Rydberg blockade on a 10-site patch of the triangular lattice, at detuning Δ = 4

10 atoms sit on a triangular grid of spacing 1 (dots are empty):
 1   2   .
   3   4   5
 6   7   8
   .   9  10
A radius of 1.3 blockades 17 pairs: 1–2, 1–3, 2–3, 2–4, 3–4, 3–6, 3–7, 4–5, 4–7, 4–8, 5–8, 6–7, 7–8, 7–9, 8–9, 8–10, 9–10. No such pair may be doubly excited. In units of half the Rabi frequency, H = −Σ σˣᵢ − Δk on the allowed configurations, where k counts excited atoms and Δ = 4. Bound the lowest energy E₀.

Bounds, including those on Hψ/ψ, ⟨k⟩ and the cliques' levels, are rounded outwards (lower ones down, upper ones up). Widths come from the printed bounds.

Keeping the blockade only inside the cliques {1,2,3}, {4,5,8}, {6,7}, {9,10} enlarges the space, which can only lower the energy. Each clique is then a superatom whose drive grows as √size, with lowest level −(4 + √(16 + 4×3))/2 > −4.646 and −(4 + √(16 + 4×2))/2 > −4.45, so E₀ ≥ −2×4.646 − 2×4.45 = −18.192.

Off-diagonal elements are ≤ 0, so E₀ ≥ min Hψ/ψ for any ψ > 0 (Barta). The N(k) configurations with k excitations leave at most F(k) atoms free to be excited. Take ψ = 1.8ᵏ. Then Hψ/ψ (last column) is lowest for an excited set that leaves the most free:
k | N | such a set | its free atoms | F | −k/1.8 − 4k − 1.8F ≥
0 | 1 | {} | {1…10} | 10 | −18
1 | 10 | {1} | {4…10} | 7 | −17.16
2 | 28 | {1,6} | {4,5,8,9,10} | 5 | −18.12
3 | 26 | {1,4,6} | {9,10} | 2 | −17.27
4 | 8 | {1,4,6,9} | {} | 0 | −18.23
So this ψ gives E₀ ≥ −18.23. From above, ψ = 3.3ᵏ weights the rows by N×10.89ᵏ ≈ 1, 109, 3321, 33,578, 112,513. The unrounded weights give ⟨k⟩ ≥ 3.728, so E₀ ≤ −(4 + 2/3.3)⟨k⟩ ≤ −17.17.

Now let ψ be any function of k. Barta gives E₀ ≥ −17.91 if every ratio r(k) = ψ(k+1)/ψ(k) has F(k)r(k) ≤ 17.91 − 4k − k/r(k−1). Rounding each down:
  r(0) = 17.91/10 → 1.791
  r(1) = (17.91 − 4 − 1/1.791)/7 → 1.907
  r(2) = (17.91 − 8 − 2/1.907)/5 → 1.772
  r(3) = (17.91 − 12 − 3/1.772)/2 → 2.108
and finally 17.91 − 16 − 4/2.108 ≈ 0.012 ≥ 0. This is a tridiagonal eigenproblem with squared off-diagonals (k+1)F(k) = 10, 14, 15, 8. Rayleigh's upper bound replaces F(k) by its mean (k+1)N(k+1)/N(k), giving 10, 2²×28/10 ≈ 11.2, 3²×26/28 ≈ 8.36, 4²×8/26 ≈ 4.92.

Or each excited atom brings its own factor:
atoms | neighbours | factor | true occupation ≈
1, 10 | 1: {2,3} | 2.18 | 0.62
5, 6 | 5: {4,8} | 2.18 | 0.78
2, 9 | 2: {1,3,4} | 2.18 | 0.30
3, 8 | 3: {1,2,4,6,7} | 0.2 | 0.0003
4, 7 | 4: {2,3,5,7,8} | 2.18 | 0.14
Of the 73 configurations, none is worse than the first of these three:
  {3,8} excited, none free: −8 − 2/0.2 ≥ −18.000
  {2,6,8} excited, none free: −12 − 2/2.18 − 1/0.2 ≥ −17.918
  {1,6,8} excited, none free: −12 − 2/2.18 − 1/0.2 ≥ −17.918
So E₀ ≥ −18.000, against −18.23 with one factor.

Barta's and Rayleigh's bounds, each optimized separately, with parameters counted after symmetry and widths relative to the 1.5271 that driving provably gains below −16:
  ψ(k), from the two tridiagonal eigenvalues (4 parameters): [−17.9016, −17.1800], 47%
  a factor per excited atom (5 parameters): [−17.8360, −17.4905], 23%
  × a function of k (8 parameters): [−17.8031, −17.4908], 20%
  × a factor per free atom (11 parameters): [−17.5860, −17.5253], 4.0%
  × pair factors at distance 2 in the blockade graph (20 parameters): [−17.5493, −17.5262], 1.5%
  eigenvector (all 73 configurations): [−17.5272, −17.5271]

Eigenvectors also give E₀ ≥ −16.6123 at Δ = 3.75 and −18.4502 at 4.25. By concavity in Δ, the ground state's ⟨k⟩ lies between 4(17.5271 − 16.6123) = 3.6592 and 4(18.4502 − 17.5271) = 3.6924. So a measurement finds one of the 8 maximum independent sets with probability ≥ ⟨k⟩ − 3 ≥ 0.6592 (numerically 0.71).